Order of two Bloch levels at A in a tetragonal lattice with space group P4̄n2

A particle in the infinite continuum has H = −∇² + V, with

V = 0.3 C₁ + 0.3 C₂ − 0.6 C₃
C₁ = cos x cos z + cos y cos z
C₂ = cos x sin z − cos y sin z
C₃ = sin x sin y sin z

The coordinates are the phases bᵢ·r of the cell's reciprocal basis, so ∇² = ∂x² + ∂y² + 0.25∂z², with energies in units of ħ²b₁²/2m. Reciprocal vectors G = (h, j, l) have integer entries, and |G|² = h² + j² + 0.25l².

At Bloch vector k = (1/2, 1/2, 1/2), sector A is even under (x, y, z) → (−x + π, y + π, z + π) and (−y + π, −x + π, −z + π). Sector B is even under (−x + π, y + π, z + π), and odd under (−y, x, −z). Bound their lowest levels, E_A and E_B, and Δ = E_B − E_A.

Bounds and percentage ranges are rounded outwards (lower limits down, upper ones up), and each term in a sum's upper bound is rounded up. Percentages, and bounds on Δ for this V, come from the printed numbers.

Term by term V ≥ −(0.3×2 + 0.3×2 + 0.6×1) = −1.8, and subdividing the cell proves V ≥ v = −0.751.

Sector A has symmetrized waves of kinetic energy 0.5625, 1.0625, 2.0625, …, of which eight are needed.

function | kinetic energy t | mean square
f₁ = cos(x/2) cos(y/2) cos(z/2) + sin(x/2) sin(y/2) sin(z/2) | 0.5625 | 1/4
f₂ = cos(x/2) cos(y/2) cos(3z/2) − sin(x/2) sin(y/2) sin(3z/2) | 1.0625 | 1/4
f₃ = cos(3x/2 + y/2) cos(z/2) − cos(3x/2 − y/2) sin(z/2) + cos(x/2 + 3y/2) sin(z/2) + cos(x/2 − 3y/2) cos(z/2) | 2.5625 | 1
f₄ = cos(3x/2 + y/2) sin(z/2) + cos(3x/2 − y/2) cos(z/2) + cos(x/2 + 3y/2) cos(z/2) − cos(x/2 − 3y/2) sin(z/2) | 2.5625 | 1
f₅ = cos(3x/2 + y/2) cos(3z/2) + cos(3x/2 − y/2) sin(3z/2) − cos(x/2 + 3y/2) sin(3z/2) + cos(x/2 − 3y/2) cos(3z/2) | 3.0625 | 1
f₆ = cos(3x/2 + y/2) sin(3z/2) − cos(3x/2 − y/2) cos(3z/2) − cos(x/2 + 3y/2) cos(3z/2) − cos(x/2 − 3y/2) sin(3z/2) | 3.0625 | 1
f₇ = cos(3x/2) cos(3y/2) cos(z/2) + sin(3x/2) sin(3y/2) sin(z/2) | 4.5625 | 1/4
f₈ = cos(3x/2) cos(3y/2) cos(3z/2) − sin(3x/2) sin(3y/2) sin(3z/2) | 5.0625 | 1/4

C₁f₁ = (1/2) f₁ + (1/2) f₂ + (1/8) f₃ + (1/8) f₄ + (1/8) f₅ − (1/8) f₆
C₂f₁ = −(1/8) f₃ + (1/8) f₄ + (1/8) f₅ + (1/8) f₆
C₃f₁ = (1/8) f₁ − (1/8) f₂ − (1/16) f₃ − (1/16) f₄ + (1/16) f₅ − (1/16) f₆ + (1/8) f₇ − (1/8) f₈
Vf₁ = 0.075 f₁ + 0.225 f₂ + 0.0375 f₃ + 0.1125 f₄ + 0.0375 f₅ + 0.0375 f₆ − 0.075 f₇ + 0.075 f₈

So f₁ has energy θ = 0.5625 + 0.075 = 0.6375, and squared couplings (after normalization) w₂ = 0.225² = 0.050625, w₃ = 0.0375²×4 = 0.005625, w₄ = 0.1125²×4 = 0.050625, w₅ = 0.0375²×4 = 0.005625, w₆ = 0.0375²×4 = 0.005625, w₇ = 0.075² = 0.005625 and w₈ = 0.075² = 0.005625. Orthogonal to f₁, H ≥ t + v ≥ 1.0625 − 0.751 = 0.3115. By the Schur complement, any E below 0.3115 with Σ w/(t + v − E) ≤ θ − E is a lower bound. At E = 0.18 the sum is 0.050625/0.1315 + 0.05625/1.6315 + 0.01125/2.1315 + 0.005625/3.6315 + 0.005625/4.1315 ≤ 0.385 + 0.035 + 0.006 + 0.002 + 0.002 = 0.430, and θ − E = 0.4575, so E_A ≥ 0.18. Temple's inequality gives nothing from f₁, since 0.3115, the bound on the sector's second level, doesn't exceed θ. V averages 0 in f₂, so f₁ + u f₂ has energy (0.6375 + 0.45 u + 1.0625 u²)/(1 + u²), and u = −0.43 gives E_A ≤ 0.55.

Sector B starts at t = 0.5625, 1.0625, 2.0625, …, of which eight are needed.

function | t | mean square
g₁ = cos(x/2) cos(y/2) sin(z/2) − sin(x/2) sin(y/2) cos(z/2) | 0.5625 | 1/4
g₂ = cos(x/2) cos(y/2) sin(3z/2) + sin(x/2) sin(y/2) cos(3z/2) | 1.0625 | 1/4
g₃ = cos(3x/2 + y/2) cos(z/2) − cos(3x/2 − y/2) sin(z/2) − cos(x/2 + 3y/2) sin(z/2) − cos(x/2 − 3y/2) cos(z/2) | 2.5625 | 1
g₄ = cos(3x/2 + y/2) sin(z/2) + cos(3x/2 − y/2) cos(z/2) − cos(x/2 + 3y/2) cos(z/2) + cos(x/2 − 3y/2) sin(z/2) | 2.5625 | 1
g₅ = cos(3x/2 + y/2) cos(3z/2) + cos(3x/2 − y/2) sin(3z/2) + cos(x/2 + 3y/2) sin(3z/2) − cos(x/2 − 3y/2) cos(3z/2) | 3.0625 | 1
g₆ = cos(3x/2 + y/2) sin(3z/2) − cos(3x/2 − y/2) cos(3z/2) + cos(x/2 + 3y/2) cos(3z/2) + cos(x/2 − 3y/2) sin(3z/2) | 3.0625 | 1
g₇ = cos(3x/2) cos(3y/2) sin(z/2) − sin(3x/2) sin(3y/2) cos(z/2) | 4.5625 | 1/4
g₈ = cos(3x/2) cos(3y/2) sin(3z/2) + sin(3x/2) sin(3y/2) cos(3z/2) | 5.0625 | 1/4

C₁g₁ = −(1/2) g₁ + (1/2) g₂ + (1/8) g₃ − (1/8) g₄ + (1/8) g₅ + (1/8) g₆
C₂g₁ = (1/8) g₃ + (1/8) g₄ − (1/8) g₅ + (1/8) g₆
C₃g₁ = −(1/8) g₁ − (1/8) g₂ − (1/16) g₃ + (1/16) g₄ + (1/16) g₅ + (1/16) g₆ − (1/8) g₇ − (1/8) g₈
Vg₁ = −0.075 g₁ + 0.225 g₂ + 0.1125 g₃ − 0.0375 g₄ − 0.0375 g₅ + 0.0375 g₆ + 0.075 g₇ + 0.075 g₈

Here θ = 0.5625 − 0.075 = 0.4875, and w₂ = 0.225² = 0.050625, w₃ = 0.1125²×4 = 0.050625, w₄ = 0.0375²×4 = 0.005625, w₅ = 0.0375²×4 = 0.005625, w₆ = 0.0375²×4 = 0.005625, w₇ = 0.075² = 0.005625 and w₈ = 0.075² = 0.005625. E must stay below 1.0625 − 0.751 = 0.3115. At E = 0.14 the sum is 0.050625/0.1715 + 0.05625/1.6715 + 0.01125/2.1715 + 0.005625/3.6715 + 0.005625/4.1715 ≤ 0.296 + 0.034 + 0.006 + 0.002 + 0.002 = 0.340, and θ − E = 0.3475, so E_B ≥ 0.14. Temple fails, as 0.3115 ≤ θ. V averages 0 in g₂, so g₁ + u g₂ has energy (0.4875 + 0.45 u + 1.0625 u²)/(1 + u²), and u = −0.34 gives E_B ≤ 0.41.

So far −0.41 ≤ Δ ≤ 0.23, which leaves the order open. Now let P project on a sector's n functions of least kinetic energy, listed above or not. Ritz's upper bound ignores the rest. Schur's lower bound keeps the couplings to them, but lowers V to −0.751 among them. Aronszajn's lowers W = V + 0.751 ≥ 0 to WP(PWP)⁻¹PW, and also bounds the second level, which Temple's inequality needs.

sector | n | Ritz (upper) | Schur | Aronszajn | Temple | (upper − best lower)/splitting | time
A | 1 | 0.64 | 0.18 | 0.24 | −1.17 | 340% | 10 ms
A | 3 | 0.540 | 0.484 | 0.488 | 0.382 | 44% | 7 ms
A | 7 | 0.5060 | 0.4988 | 0.4990 | 0.4696 | 5.9% | 9 ms
A | 16 | 0.50032 | 0.50011 | 0.50012 | 0.49831 | 0.17% | 18 ms
A | 37 | 0.5001405 | 0.5001386 | 0.5001386 | 0.5001087 | 0.0016% | 13 ms
B | 1 | 0.49 | 0.14 | 0.20 | −0.52 | 246% | 5 ms
B | 3 | 0.410 | 0.369 | 0.372 | 0.308 | 32% | 4 ms
B | 7 | 0.3862 | 0.3815 | 0.3817 | 0.3639 | 3.8% | 5 ms
B | 16 | 0.382480 | 0.382379 | 0.382381 | 0.381600 | 0.084% | 5 ms
B | 37 | 0.3823917 | 0.3823905 | 0.3823905 | 0.3823738 | 0.0010% | 7 ms

Hence −0.1177500 ≤ Δ ≤ −0.1177469, and B is lower. Among all the levels at this k (uncertified), E_A is band 5 and E_B is band 4.

First-order perturbation theory gives Δ = −0.15. Second order gives 0.6375 − 0.050625/0.5 − 0.05625/2 − 0.01125/2.5 − 0.005625/4 − 0.005625/4.5 ≈ 0.50097 for A, which is provably too high, by 0.70% to 0.71% of |Δ|. For B it gives 0.4875 − 0.050625/0.5 − 0.05625/2 − 0.01125/2.5 − 0.005625/4 − 0.005625/4.5 ≈ 0.35097, which is provably too low, by about 27% of |Δ|.

With λV in place of V, second order predicts Δ ≈ −0.15 λ.

λ | predicted | certified Δ
−1 | 0.150 | [0.117, 0.118]
0.25 | −0.0375 | [−0.0368, −0.0367]
0.5 | −0.0750 | [−0.0697, −0.0696]
1 | −0.150 | [−0.118, −0.117]
2 | −0.300 | [−0.160, −0.159]
4 | −0.600 | [−0.135, −0.134]